Barta bounds for the 2pσ level of NHe⁸⁺ at R = 0.4

An electron in ℝ³ has H = −½Δ − 7/r_A − 2/r_B in atomic units, with A and B fixed 0.4 apart. With ξ = (r_A+r_B)/0.4 and η = (r_B−r_A)/0.4, 2pσ is f(ξ)g(η), where f has no node and g has one node. We enclose its energy E without any integral.

Bounds are rounded outwards (lower ones down, upper ones up). Gaps come from the printed bounds.

For E = −(25/2)p², 2r_Ar_B(H−E) acts on fg as the sum of
X = −(ξ²−1)∂² − 2ξ∂ + p²(ξ²−1) − 3.6ξ and Y = −(1−η²)∂² + 2η∂ + p²(1−η²) − 2η.
X's lowest eigenvalue α and Y's second β grow with p and cancel at 2pσ, so α + β ≥ 0 at some p proves E ≥ −(25/2)p². Barta's inequality, applied between the nodes, keeps them within the ranges of Xf/f and Yg/g for trial functions with the right numbers of nodes. These ratios have poles unless Xf and Yg vanish at the nodes.

From below, take p = 0.958, t = (ξ−1)/(ξ+1) in [0,1), and f = (ξ+1)^(0.879) e^(−0.958ξ)h(t). Then Xf/f has the term (1.916×1.879 − 3.6)ξ ≥ 0.000164, and the rest is −2.5632 − 0.7726t − [t(1−t)²h″ + (1 − 4.074t − 0.758t²)h′]/h. Put h = exp(∫v dt) with v = 0.175. That makes the rest
−2.7382 − 0.0903t + 0.1939t² − 0.0306t³,
whose turning and end values are −2.7382 at t = 0, −2.7491 at 0.25 and −2.6652 at 1. Adding the ξ term's 0.000164, α ≥ −2.749.
Put g = (η−0.437)exp(∫v dη) with v = ℓ + (η−0.437)(0.131 − 0.023η), where ℓ ≈ 0.5402 has the least degree that makes Yg vanish at 0.437. Then Yg/g = 0.9178 − 2η − 0.9178η² − (1−η²)(0.3742 + 0.0902η − 0.0023η² − 0.0065η³ + 0.0005η⁴) + 2η(0.4829 + 0.1411η − 0.023η²) − (−2.2101 − 1.1263η − 0.262η² + 0.046η³), the last bracket coming from differentiating the factor (η−0.437). That is
2.7536 + 0.0019η + 0.0029η² + 0.0047η³ − 0.0028η⁴ − 0.0065η⁵ + 0.0005η⁶,
whose turning and end values are 2.7541 at η = −1, 2.7526 at −0.72, 2.7563 at 0.75 and 2.7543 at 1. So β ≥ 2.752, α + β ≥ 0.003, and E ≥ −(25/2)(0.958)² ≥ −11.473. Here and below, coefficients are shown rounded, but each step and value uses the exact ones.

From above, take p = 0.9525, and f = (ξ+1)^(0.8897) e^(−0.9525ξ)h(t). Then Xf/f has the term (1.905×1.8897 − 3.6)ξ ≤ −0.0001215, and the rest is −2.5846 − 0.7916t − [t(1−t)²h″ + (1 − 4.0306t − 0.7794t²)h′]/h. Put h = exp(∫v dt) with v = 0.1646. That makes the rest
−2.7492 − 0.1552t + 0.1825t² − 0.0271t³,
whose turning and end values are −2.7492 at t = 0, −2.7846 at 0.48 and −2.7490 at 1. Adding the ξ term's −0.0001215, α ≤ −2.749.
Put g = (η−0.4364)exp(∫v dη) with v = ℓ + (η−0.4364)(0.1292 − 0.0219η), where ℓ ≈ 0.5391 has the least degree that makes Yg vanish at 0.4364. Then Yg/g = 0.9073 − 2η − 0.9073η² − (1−η²)(0.3717 + 0.0902η − 0.0019η² − 0.0061η³ + 0.0005η⁴) + 2η(0.4827 + 0.1388η − 0.0219η²) − (−2.2121 − 1.1219η − 0.2584η² + 0.0438η³)
= 2.7476 − 0.0029η + 0.0023η² + 0.0086η³ − 0.0024η⁴ − 0.0061η⁵ + 0.0005η⁶,
whose turning and end values are 2.7483 at η = −1, 2.7480 at −0.88, 2.7486 at −0.46, 2.7472 at 0.28, 2.7484 at 0.83 and 2.7477 at 1. So β ≤ 2.749, α + β ≤ 0, and E ≤ −(25/2)(0.9525)² ≤ −11.340.

At p = 0.958, α's floor −2.749 becomes −3.34 without the coefficient 0.175. At p = 0.958, β's floor 2.752 becomes 2.30 with the node 0.437 at 0.387, 2.52 with the node 0.437 at 0.487, 2.37 without the coefficient 0.131 and 2.68 without the coefficient −0.023. Without (ξ+1)^(0.879), Xf/f would fall like −1.684ξ and give no bound.

Tuning p, the nodes and the polynomials in the two exponents, of the listed degrees in t and η, gives these bounds on E. It starts from a fit to the finite-difference results below. The slack is how far the floors lie under α and β at the true p.
degrees | lower | upper | gap/(−E) | slack under α, β | time
0, 1 | −15.3 | −9.5 | 51% | 0.6, 0.3 | 30 ms
0, 2 | −13.6 | −10.4 | 28% | 0.6, 0.04 | 60 ms
1, 3 | −11.46 | −11.34 | 1.0% | 0.004, 0.0004 | 90 ms
1, 4 | −11.46 | −11.34 | 1.0% | 0.004, 0.0004 | 80 ms
2, 5 | −11.4387 | −11.4358 | 0.025% | 0.0005, 2×10⁻⁵ | 80 ms
3, 7 | −11.43676 | −11.43665 | 0.00096% | 5×10⁻⁶, <10⁻⁶ | 0.1 s
4, 9 | −11.4367367 | −11.4367337 | 2.6×10⁻⁵% | <10⁻⁶, <10⁻⁶ | 0.1 s

Finite differences, uncertified, give E ≈ −11.4367 and α = −β ≈ −2.752, with g vanishing at η ≈ 0.437.